Squares of spin sums for a Heisenberg magnet on an octahedron

Site i has spin sᵢ and spin vector Sᵢ (ħ = 1). Enclose the lowest eigenvalue E₀ of
  (a) H = S₁·S₂ + S₁·S₃ + S₁·S₄ + 4S₁·S₅ + 4S₂·S₃ + 4S₂·S₄ + S₂·S₆ + S₃·S₅ + S₃·S₆ + S₄·S₅ + S₄·S₆ + 4S₅·S₆, with all spins 3/2
  (b) H = S₁·S₂ + 2S₁·S₃ + 2S₁·S₄ + S₁·S₅ + 2S₂·S₃ + 2S₂·S₄ + S₂·S₆ + 2S₃·S₅ + 2S₃·S₆ + 2S₄·S₅ + 2S₄·S₆ + S₅·S₆, with all spins 5/2

Percentages come from the printed numbers, and those for product states are rounded up.

(a) Each Sᵢ² is a number, so any diagonal may be added to the matrix of couplings. The diagonal (4, 8, 4, 5, 8, 5) makes it positive semidefinite:
  2H + 4S₁² + 8S₂² + 4S₃² + 5S₄² + 8S₅² + 5S₆² = (1/4)(4S₁ + S₂ + S₃ + S₄ + 4S₅)² + (1/4)(−S₂ + 4S₅ + 4S₆)² + (2S₂ + S₃ + S₄ + S₆)² + (7/8)(2S₂ + S₃ + S₄)² + (1/120)(15S₃ − 17S₄)² + (7/15)S₄².
So E₀ ≥ −[4·(15/4) + 8·(15/4) + 4·(15/4) + 5·(15/4) + 8·(15/4) + 5·(15/4)]/2 = −255/4 = −63.75. Not every square can vanish:
  (4S₁ + S₂ + S₃ + S₄ + 4S₅)² ≥ 3/4. With A = S₁ + S₅ and B = S₂ + S₃ + S₄ it equals 4(A + B)² + 12A² − 3B², which is least when A + B, A and B have the spins 1/2, 0 and 1/2.
  (−S₂ + 4S₅ + 4S₆)² ≥ 15/4. With A = S₂ and B = S₅ + S₆ it equals −4(A + B)² + 5A² + 20B², which is least when the spins are 3/2, 3/2 and 0.
  (2S₂ + S₃ + S₄ + S₆)² ≥ 11/4. With A = S₂ and B = S₃ + S₄ + S₆ it equals 2(A + B)² + 2A² − B², which is least when the spins are 1, 3/2 and 5/2.
  (2S₂ + S₃ + S₄)² ≥ 3. With A = S₂ and B = S₃ + S₄ it equals 2(A + B)² + 2A² − B², which is least when the spins are 1/2, 3/2 and 2.
  (15S₃ − 17S₄)² ≥ 780. With A = S₃ and B = S₄ it equals −255(A + B)² + 480A² + 544B², which is least when the spins are 3, 3/2 and 3/2.
  S₄² ≥ 15/4, as its spin is at least 3/2.
This adds [(1/4)·(3/4) + (1/4)·(15/4) + 11/4 + (7/8)·3 + (1/120)·780 + (7/15)·(15/4)]/2, and E₀ ≥ −451/8 = −56.375.

For an upper bound, take coherent spins in a plane, with sites 1 to 6 at 0°, 180°, 0°, 0°, 180°, 0°. Each bond gives its coupling times sᵢsⱼ times a cosine. Leaving out any zeros, ⟨H⟩ = (9/4)·(−1) + 9/4 + 9/4 + 9·(−1) + 9·(−1) + 9·(−1) + (9/4)·(−1) + (9/4)·(−1) + 9/4 + (9/4)·(−1) + 9/4 + 9·(−1) = −36. For classical vectors of lengths sᵢ the same identity gives H ≥ −153/4, so no product state is more than 6.3% deeper.

To do better, take the state with
  S₁ + S₆ (spin 3) and S₅ coupled to spin 3/2 up, with scalar product −6 and ⟨S₁ᶻ⟩ = ⟨S₆ᶻ⟩ = 6/5, ⟨S₅ᶻ⟩ = −9/10
  S₂ and S₃ + S₄ (spin 3) coupled to spin 3/2 down, with scalar product −6 and ⟨S₂ᶻ⟩ = 9/10, ⟨S₃ᶻ⟩ = ⟨S₄ᶻ⟩ = −6/5
In a group of sites at its largest spin p, Sᵢ acts as sᵢ/p times the group's spin, and an inner bond gives sᵢsⱼ. The moments follow from a rule: if spins p and q are coupled to total spin S with Sᶻ = S, the first has the mean z component [S(S+1) + p(p+1) − q(q+1)]/(2S + 2). A bond between separate factors of the state gives ⟨Sᵢᶻ⟩⟨Sⱼᶻ⟩. This gives ⟨H⟩ = (6/5)·(9/10) + (6/5)·(−6/5) + (6/5)·(−6/5) + 4·(−3) + 4·(−3) + 4·(−3) + (9/10)·(6/5) + (−6/5)·(−9/10) + (−6/5)·(6/5) + (−6/5)·(−9/10) + (−6/5)·(6/5) + 4·(−3) = −49.44.

Hence −56.375 ≤ E₀ ≤ −49.44, a gap of 14% of the trial energy's depth below the spectrum's mean (at 0). Numerically (uncertified) E₀ ≈ −50.6775, so the lower bound has 82% of the slack.

(b) The diagonal (2, 2, 8, 8, 2, 2) makes the couplings positive semidefinite:
  2H + 2S₁² + 2S₂² + 8S₃² + 8S₄² + 2S₅² + 2S₆² = (1/2)(2S₁ + S₂ + 2S₃ + 2S₄ + S₅)² + (1/2)(S₂ + 2S₃ + 2S₄ + S₅ + 2S₆)² + (S₂ − S₅)² + 4(S₃ − S₄)².
So E₀ ≥ −[2·(35/4) + 2·(35/4) + 8·(35/4) + 8·(35/4) + 2·(35/4) + 2·(35/4)]/2 = −105. Also
  (2S₁ + S₂ + 2S₃ + 2S₄ + S₅)² ≥ 1. With A = S₁ + S₃ + S₄ and B = S₂ + S₅ it equals 2(A + B)² + 2A² − B², which is least when the spins are 1/2, 1/2 and 1.
  (S₂ + 2S₃ + 2S₄ + S₅ + 2S₆)² ≥ 1. With A = S₂ + S₅ and B = S₃ + S₄ + S₆ it equals 2(A + B)² − A² + 2B², which is least when the spins are 1/2, 1 and 1/2.
  (S₂ − S₅)² ≥ 5. With A = S₂ and B = S₅ it equals −(A + B)² + 2A² + 2B², which is least when the spins are 5, 5/2 and 5/2.
  (S₃ − S₄)² ≥ 5. With A = S₃ and B = S₄ it equals −(A + B)² + 2A² + 2B², which is least when the spins are 5, 5/2 and 5/2.
This adds [1/2 + 1/2 + 5 + 4·5]/2, and E₀ ≥ −92.

For an upper bound, take coherent spins in a plane, with sites 1 to 6 at 0°, 0°, 180°, 180°, 0°, 0°. Then ⟨H⟩ = 25/4 + (25/2)·(−1) + (25/2)·(−1) + 25/4 + (25/2)·(−1) + (25/2)·(−1) + 25/4 + (25/2)·(−1) + (25/2)·(−1) + (25/2)·(−1) + (25/2)·(−1) + 25/4 = −75. For classical vectors the same identity gives H ≥ −75, so this is a classical ground state.

To do better, take the state with
  S₁ + S₂ + S₅ + S₆ (spin 10) and S₃ + S₄ (spin 5) coupled to spin 5 up, with scalar product −55 and ⟨S₁ᶻ⟩ = ⟨S₂ᶻ⟩ = ⟨S₅ᶻ⟩ = ⟨S₆ᶻ⟩ = 55/24, ⟨S₃ᶻ⟩ = ⟨S₄ᶻ⟩ = −25/12
This gives ⟨H⟩ = 25/4 + 2·(−55/8) + 2·(−55/8) + 25/4 + 2·(−55/8) + 2·(−55/8) + 25/4 + 2·(−55/8) + 2·(−55/8) + 2·(−55/8) + 2·(−55/8) + 25/4 = −85.

Hence −92 ≤ E₀ ≤ −85, a gap of 8.2% of the trial energy's depth below the spectrum's mean (at 0).